Six quantum particles joined as a network of 8 bonds: bounds from springs

Six distinguishable particles of mass 1 move in the two-dimensional continuum at zero total momentum. They are bonded along 13, 23, 25, 34, 36, 45, 46, 56, and H = Σpᵢ²/2mᵢ + Σ_bonds v(r), with ħ = 1. Bound the ground-state energy E for v = −1/r and v = r^(3/2).

Bounds are rounded outwards (lower ones down, upper ones up), and the constants in their formulas in the safe direction; error margins can move even an exact value by one in its last digit. Percentages come from the printed numbers.

If the kinetic energy is at least Σap², with each p conjugate to its bond, then E is at least the sum of the lowest levels e(a) of ap² + v. The naive split divides each particle's 1/2m equally among its bonds. Any springs kr²/2 on the bonds give a split that wastes nothing: if their ground state has ⟨r²⟩ = D on a bond, then a = kD²/2 and p = Σₗ⟨rₗ·r⟩pₗ/⟨r²⟩ (optimized Hall–Post). In the tables D, a and e are rounded down in turn, and sums count each bond of a row. For k = 1 the normal modes' z = ω² solve (z − 2)(z − 4)(z³ − 10z² + 28z − 18) = 0, and are 0.914, 2, 3.57, 4, 5.51, so Σω = ΣD ≈ 8.61.
bonds | naive a | D | a
13 | 1/2 + 1/8 = 5/8 | 1.305173 | 0.851738
23 | 1/4 + 1/8 = 3/8 | 1.107022 | 0.612748
25 | 1/4 + 1/6 = 5/12 | 1.132114 | 0.640841
34, 36 | 1/8 + 1/6 = 7/24 | 1.003469 | 0.503475
45, 56 | 1/6 + 1/6 = 1/3 | 1.028560 | 0.528967
46 | 1/6 + 1/6 = 1/3 | 0.999999 | 0.499999

For v = −1/r, scaling gives e(a) = −1/a. The best springs obey k ∝ 1/D^(3/2), solved by iteration (0.05 s) and rounded.
bond | naive e | e at k = 1 | tuned k | D | a | e
13 | −1.600 | −1.175 | 0.29 | 2.3272 | 0.7852 | −1.274
23 | −2.667 | −1.632 | 0.67 | 1.3279 | 0.5907 | −1.693
25 | −2.400 | −1.561 | 0.66 | 1.3490 | 0.6005 | −1.666
34 (×2) | −3.429 | −1.987 | 0.94 | 1.0631 | 0.5311 | −1.883
45 (×2) | −3.000 | −1.891 | 0.91 | 1.0870 | 0.5376 | −1.861
46 | −3.000 | −2.001 | 1 | 1.0192 | 0.5193 | −1.926
Summing over bonds gives E ≥ −22.525 (naive), −14.125 (k = 1) and −14.047 (tuned k). Parabolas α + 0.888 kr²/2 that touch v lie above it, so envelope theory gives Σα + Σω ≤ −10.531 + 7.452 × √0.888, and E ≤ −3.508. A Gaussian with variances sD has ⟨H⟩ ≤ 1.8629/s − 9.0649/√s, so E ≤ −11.027 at s = 0.169. Write it as exp(−ρ²/4s). Any function of this hyperradius ρ sees at most −0.74516∇² − 26.451/ρ in 10 dimensions, the operator that reproduces those terms, so E ≤ −11.591. A sum of 50 Gaussians reaches −12.725 (9.8 s).
Thus −14.047 ≤ E ≤ −12.725. Relative to the best upper bound, the three splits fall short by 77%, 11% and 10%, and the envelope misses by 72%. Tuning the springs closes 6% of the gap left at k = 1.

For v = r^(3/2), scaling gives e(a) ≥ 1.88446 a^(3/7). The best springs obey k ∝ 1/D^(1/4), solved by iteration (0.04 s) and rounded.
bond | naive e | e at k = 1 | tuned k | D | a | e
13 | 1.540 | 1.759211 | 0.93 | 1.350347 | 0.847898 | 1.755808
23 | 1.237 | 1.527643 | 0.97 | 1.122054 | 0.610617 | 1.525364
25 | 1.294 | 1.557276 | 0.97 | 1.147016 | 0.638088 | 1.554405
34 (×2) | 1.111 | 1.404310 | 1 | 1.006483 | 0.506504 | 1.407925
45 (×2) | 1.176 | 1.434353 | 0.99 | 1.033712 | 0.528937 | 1.434319
46 | 1.176 | 1.400147 | 1 | 1.001252 | 0.501252 | 1.401649
Summing over bonds gives E ≥ 9.821 (naive), 11.921603 (k = 1) and 11.921714 (tuned k). Parabolas α + 1.59 kr²/2 that touch v lie above it, so envelope theory gives Σα + Σω ≤ 1.784 + 8.518 × √1.59, and E ≤ 12.525. A Gaussian with variances sD has ⟨H⟩ ≤ 2.12945/s + 13.1572 s^(3/4), so E ≤ 11.9342 at s = 0.416. Functions of its hyperradius see at most −0.851780∇² + 2.38321 ρ^(3/2) in 10 dimensions, so E ≤ 11.9305. A sum of 50 Gaussians reaches 11.9259 (16 s).
Thus 11.921714 ≤ E ≤ 11.9259. Relative to the best upper bound, the three splits fall short by 18%, 0.036% and 0.035%, and the envelope misses by 5.0%. Tuning the springs closes 3% of the gap left at k = 1.